Enclosing the natural occupation numbers of H₃SiI

H₃SiI has Si–I in that order along the threefold axis z, and one H in the yz plane. It has Si–H = 1.49 Å, Si–I = 2.47 Å and ∠HSiI = 109°. Ĥ is the Coulomb Hamiltonian of 6 electrons (36 more are frozen) in 8 orbitals: 9a₁² 6e⁴ of Hartree–Fock (RHF) in def2-TZVP (whose core potential replaces a further 28 electrons, not counted in the labels), and the span of their 5 most occupied MP2 natural virtuals. Its rounded integrals define a finite-basis problem, not the continuum one. Energies are in mEh, with totals counted from E(RHF) = −587.385 Eh. The Fock levels are 9a₁ −447, 6e −376, 10a₁ 257, 7e 387 and 8e 468. Percentages are uncertified weights of vectors in excitations i → a of the RHF determinant (only the largest are listed).

ψ is the lowest of 606 ¹A′ states (in Cs), and n₁ ≥ … ≥ n₈ are the eigenvalues of its spin-summed one-electron density matrix. Given sharp floors L under its energy and β under the next level, bound them from the energies E and occupations of trial states φ: the normalized Møller–Plesset wavefunctions through a given order. Bounds are rounded outwards. Widths are taken from the printed bounds; other table entries, intermediate steps and diagnostics use unrounded values.

As an exception, sums of occupations come from their rounded bounds. The margin (±) from Weyl's inequality is rounded up.

The second ¹A′ level (95% 6e → 10a₁), rounded down, is β = 312. A verified Cholesky factorization of Ĥ − β plus a rank-one term proves that only ψ lies below it (this step needs the whole matrix, and is not timed below). A converged Temple bound gives L ≈ −67.468. By Eckart, the angle between φ and ψ has sin²θ ≤ (E − L)/(β − L). Half of any orbital's occupation is a probability, sin²α, and no measurement separates two states by more than their angle, so α moves by at most θ. By min–max this holds for each n_k.

Order 2 lies 0.29428 above L, so θ ≤ arcsin √(0.29428/379.468) ≈ 0.02786. Its n₄ = 0.0251 has α = 0.1122, so ψ's lies between 2 sin²(0.1122 − θ) and 2 sin²(0.1122 + θ), in [0.014, 0.039]. Its n₃ = 1.9686 has α = 1.4451, so ψ's lies between 2 sin²(1.4451 − θ) and 2 sin²(1.4451 + θ), in [1.953, 1.981]. Weyl's inequality with the trace distance gives only n₄ = 0.0251 ± 0.0557, which does not even prove it positive. The last column divides by the uncertified true n₄ = 0.0270.
φ | dimension | ms to find φ | E − L | θ ≤ | true θ (uncertified) | n₃ of φ | of ψ | n₄ of φ | of ψ | width/n₄
RHF | 1 | <0.1 | 67.5 | 0.436 | 0.22 | 2 | [1.644, 2] | 0 | [0, 0.356] | 13
order 1 | 73 | 0.5 | 3.29 | 0.0932 | 0.049 | 1.9757 | [1.918, 2] | 0.0189 | [0, 0.072] | 2.7
order 2 | 464 | 0.8 | 0.294 | 0.0279 | 0.015 | 1.9686 | [1.953, 1.981] | 0.0251 | [0.014, 0.039] | 0.93
order 3 | 606 | 0.9 | 0.0227 | 0.00774 | 0.0043 | 1.9674 | [1.9634, 1.9713] | 0.0264 | [0.0229, 0.0301] | 0.27
order 4 | 606 | 1 | 0.00216 | 0.00239 | 0.0013 | 1.9671 | [1.9659, 1.9684] | 0.0268 | [0.0257, 0.0280] | 0.085

With order 4's θ ≤ 0.00239:
occupation | φ's natural orbital | in φ | α | in ψ
n₁ | 100% 9a₁ | 1.9674 | 1.4428 | [1.9662, 1.9687]
n₂, n₃ | 100% 6e | 1.9671 | 1.4423 | [1.9659, 1.9684]
n₄ | 100% 10a₁ | 0.0268 | 0.1160 | [0.0257, 0.0280]
n₅, n₆ | 98% 7e | 0.0184 | 0.0960 | [0.0174, 0.0193]
n₇, n₈ | 98% 8e | 0.0174 | 0.0933 | [0.0164, 0.0183]

The weak occupations, from n₄ on, add up to [0.0933, 0.1032], while 6 less the others gives [0.0945, 0.1020]. Between 0.02 and 1.98, a common rule for choosing active orbitals, lie n₁ to n₄, and provably no others. Lowering L by 0.1 would widen n₄ to [0.019, 0.035], by 1 to [0.008, 0.056] and by 10 to [0, 0.150].

Varying Si–I, with new orbitals, order 4 gives:
Si–I | E − L | β − L | θ ≤ | n₃ of φ | of ψ | n₄ of φ | of ψ
2.10 Å | 0.000816 | 472 | 0.00132 | 1.9730 (6e) | [1.9724, 1.9737] | 0.0187 (10a₁) | [0.0181, 0.0192]
2.47 Å | 0.00216 | 379 | 0.00239 | 1.9671 (6e) | [1.9659, 1.9684] | 0.0268 (10a₁) | [0.0257, 0.0280]
2.90 Å | 0.00455 | 263 | 0.00416 | 1.9523 (9a₁) | [1.9496, 1.9548] | 0.0402 (10a₁) | [0.0379, 0.0427]
3.30 Å | 0.0178 | 167 | 0.0104 | 1.9236 (9a₁) | [1.915, 1.932] | 0.0674 (10a₁) | [0.060, 0.076]
4.00 Å | 0.214 | 63 | 0.0585 | 1.8164 (9a₁) | [1.743, 1.879] | 0.1739 (10a₁) | [0.113, 0.246]

So n₄ rises at each step from 2.10 Å to 4.00 Å.